Choosing moments to bound the energy of a cube in the Hubbard model

The eight sites have one orbital each, and the 12 bonds are 1–2–3–4, 5–6–7–8, 1–4, 1–5, 2–6, 3–7, 4–8 and 5–8. The Hamiltonian is H = −t Σ hᵢⱼ + U Σ nᵢ↑nᵢ↓, where hᵢⱼ = Σσ (c†ᵢσ cⱼσ + h.c.) hops along a bond. Here t = 1 and U = 12, so energies are in units of t.

E₀ is the lowest energy of this finite lattice model with eight electrons. Which of 10 families of constraints raise a lower bound on it most cheaply?

Bounds are rounded outwards (lower ones down, upper ones up, after a tiny safety margin that can shift even round values), and in the table of candidates, shares between 1.5% and 2% are rounded down. Unless stated otherwise, gaps and percentages come from the printed numbers.

The one-electron levels are ±3 and ±1 (three times), so eight free electrons close a shell below a gap of 2.000, at a total of −12.00. With the interaction, the best determinant found, which breaks spin symmetry with |n↑ − n↓| up to 0.96, gives E₀ ≤ −1.9474, and a Lanczos vector of spin 0 over 4900 determinants gives E₀ ≤ −2.4400. Their difference, 0.4926, serves as the correlation energy.

A ground state makes the matrix ⟨A†B⟩ positive semidefinite for A, B in any list of operators, and has ⟨A†(Σnᵢ − 8)⟩ = 0, so the least ⟨H⟩ under these conditions is a lower bound. The first list has 1, cᵢσ, nᵢ, nᵢ↑nᵢ↓, cᵢ↑cᵢ↓, the spins Sᵢ and their adjoints. Averaging over spin rotations, particle–hole conjugation and the 48 permutations of the sites that preserve H leaves 15 unknown moments, and the bound is −12.0001, which up to rounding is no better than dropping the interaction. No state has the optimal moments found. They make site 1 empty, single and double with probabilities p₀ = 0.000, p₁ = 1.000 and p₂ = 0.000, for which Cauchy–Schwarz limits √(⟨h₁₂⟩² + ⟨h₁₄⟩² + ⟨h₁₅⟩²) to √(8p₁)(√p₀ + √p₂) = 0.00, yet they have √(1.000² + 1.000² + 1.000²) = 1.73.

At site 1 the equations of motion are
  [c₁↑, H] = −c₂↑ − c₄↑ − c₅↑ + 12n₁↓c₁↑,
  [n₁↓c₁↑, H] = 12n₁↓c₁↑ − (n₁↓c₂↑ − S⁻₁c₂↓ + c†₂↓c₁↑c₁↓) − (n₁↓c₄↑ − S⁻₁c₄↓ + c†₄↓c₁↑c₁↓) − (n₁↓c₅↑ − S⁻₁c₅↓ + c†₅↓c₁↑c₁↓).
They suggest some of these 10 candidates, each taken together with adjoints, spin-rotated images and i ↔ j:
- Hubbard operators: nᵢ↓cᵢ↑ on the 8 sites
- bond hops: c†ᵢσ cⱼσ′ on the 12 bonds
- spin-dressed electrons: Sᶻᵢcⱼ↑ + S⁻ᵢcⱼ↓ on the 12 bonds
- charge-dressed electrons: nᵢcⱼ↑ on the 12 bonds
- pair-dressed holes: c†ⱼ↓cᵢ↑cᵢ↓ on the 12 bonds
- electron triples: cᵢ↑cᵢ↓cⱼ↑ on the 12 bonds
- exchange operators: Sᵢ·Sⱼ on the 12 bonds
- distant spin dressings: Sᶻᵢcₖ↑ + S⁻ᵢcₖ↓ on the 12 pairs i, k two bonds apart
- distant pair dressings: c†ₖ↓cᵢ↑cᵢ↓ on the 12 pairs i, k two bonds apart
- four-site density matrices: ρ ⪰ 0 on the 38 connected sets of four

Each round tries every candidate left. The table gives the share of the remaining gap that it closes, and in brackets the moments that it adds. Of those that close at least 2% and a third of the round's largest share, the best per added moment is kept. A row ends when its family is kept. Nothing tried in round 6 reaches 2%, so we stop there. Figures for sets whose bounds aren't printed use unrounded values.

candidate | round 1 | round 2 | round 3 | round 4 | round 5 | round 6
Hubbard operators | 89% (3)
bond hops | 73% (16) | 0% (16) | 9% (15) | 0% (14) | 0.2% (4) | 0.1% (4)
spin-dressed electrons | 0% (8) | 57% (9)
charge-dressed electrons | 84% (8) | 13% (9) | 1% (13) | 1.8% (16) | 3% (4) | 1% (5)
pair-dressed holes | 50% (7) | 2% (9) | 0.1% (14) | 0.5% (17) | 4% (4)
electron triples | 0% (7) | 0% (6) | 0% (6) | 0% (6) | 0% (1) | 0% (1)
exchange operators | 0% (6) | 0% (6) | 0% (6) | 0% (6) | 0% (1) | 0% (1)
distant spin dressings | 0% (8) | 22% (10) | 68% (15)
distant pair dressings | 0% (9) | 0.4% (11) | 1% (16) | 1% (23) | 1% (6) | 1% (6)
four-site density matrices | 98% (396) | 86% (393) | 84% (385) | 57% (374)

round | added | moments | largest block | seconds for the kept set | E₀ ≥ | gap/correlation energy
1 | Hubbard operators | 18 | 4 | 0.05 | −3.4590 | 207%
2 | spin-dressed electrons | 27 | 8 | 0.06 | −2.8820 | 90%
3 | distant spin dressings | 42 | 12 | 0.07 | −2.5836 | 29%
4 | four-site density matrices | 416 | 20 | 1 | −2.5017 | 13%
5 | pair-dressed holes | 420 | 20 | 0.9 | −2.4993 | 12%

The spin-dressed electrons work together with the Hubbard operators: they raise the bound by under 0.001 in round 1, but by 0.5770 in round 2. Once the Hubbard operators are in, the gain from four-site density matrices falls from 9.365 to 0.875. Leaving one family out of the final set multiplies its gap by 2.1 (Hubbard operators), 2.4 (spin-dressed electrons), 1.09 (distant spin dressings), 2.4 (four-site density matrices) and 1.04 (pair-dressed holes).

Here are some uncertified moments of the optima found, beside the symmetry-averaged trial state's. Spin correlations are left out where the energy needn't fix them yet.

moment | round 1 | round 2 | round 5 | trial state
⟨n₁↑n₁↓⟩ | 0.028 | 0.026 | 0.024 | 0.023
⟨h₁₂⟩ | 0.512 | 0.446 | 0.400 | 0.385
⟨S₁·S₂⟩ | – | −0.461 | −0.374 | −0.374

The mean occupations per one-electron orbital, each rounded on its own, are:

level | round 1 | round 2 | round 5 | trial state
−3.000 | 1.707 | 1.600 | 1.550 | 1.544
−1.000 | 1.316 | 1.292 | 1.250 | 1.226
1.000 | 0.684 | 0.708 | 0.750 | 0.774
3.000 | 0.293 | 0.400 | 0.450 | 0.456

With the multipliers checked in interval arithmetic, the families kept give −2.4993 ≤ E₀ ≤ −2.4400. For other values of U, here is the bracket with the first list and Hubbard operators, and the share of it that one more family closes.

U | −8 | −2 | 1 | 2 | 4 | 8 | 16
E₀ ≤ | −35.467 | −16.478 | −10.118 | −8.478 | −5.954 | −3.467 | −1.877
E₀ ≥ | −36.628 | −16.791 | −10.206 | −8.791 | −6.810 | −4.628 | −2.739
bond hops | 0% | 0% | 0% | 0% | 0% | 0% | 0%
spin-dressed electrons | 9% | 27% | 52% | 56% | 55% | 54% | 58%
charge-dressed electrons | 18% | 25% | 23% | 20% | 14% | 12% | 14%
pair-dressed holes | 12% | 9% | 6% | 5% | 4% | 3% | 2%
electron triples | 0% | 0% | 0% | 0% | 0% | 0% | 0%
exchange operators | 0% | 0% | 0% | 0% | 0% | 0% | 0%
distant spin dressings | 5% | 15% | 24% | 24% | 24% | 24% | 19%
distant pair dressings | 7% | 7% | 5% | 4% | 2% | 1% | 0.2%
four-site density matrices | 81% | 60% | 64% | 60% | 68% | 81% | 89%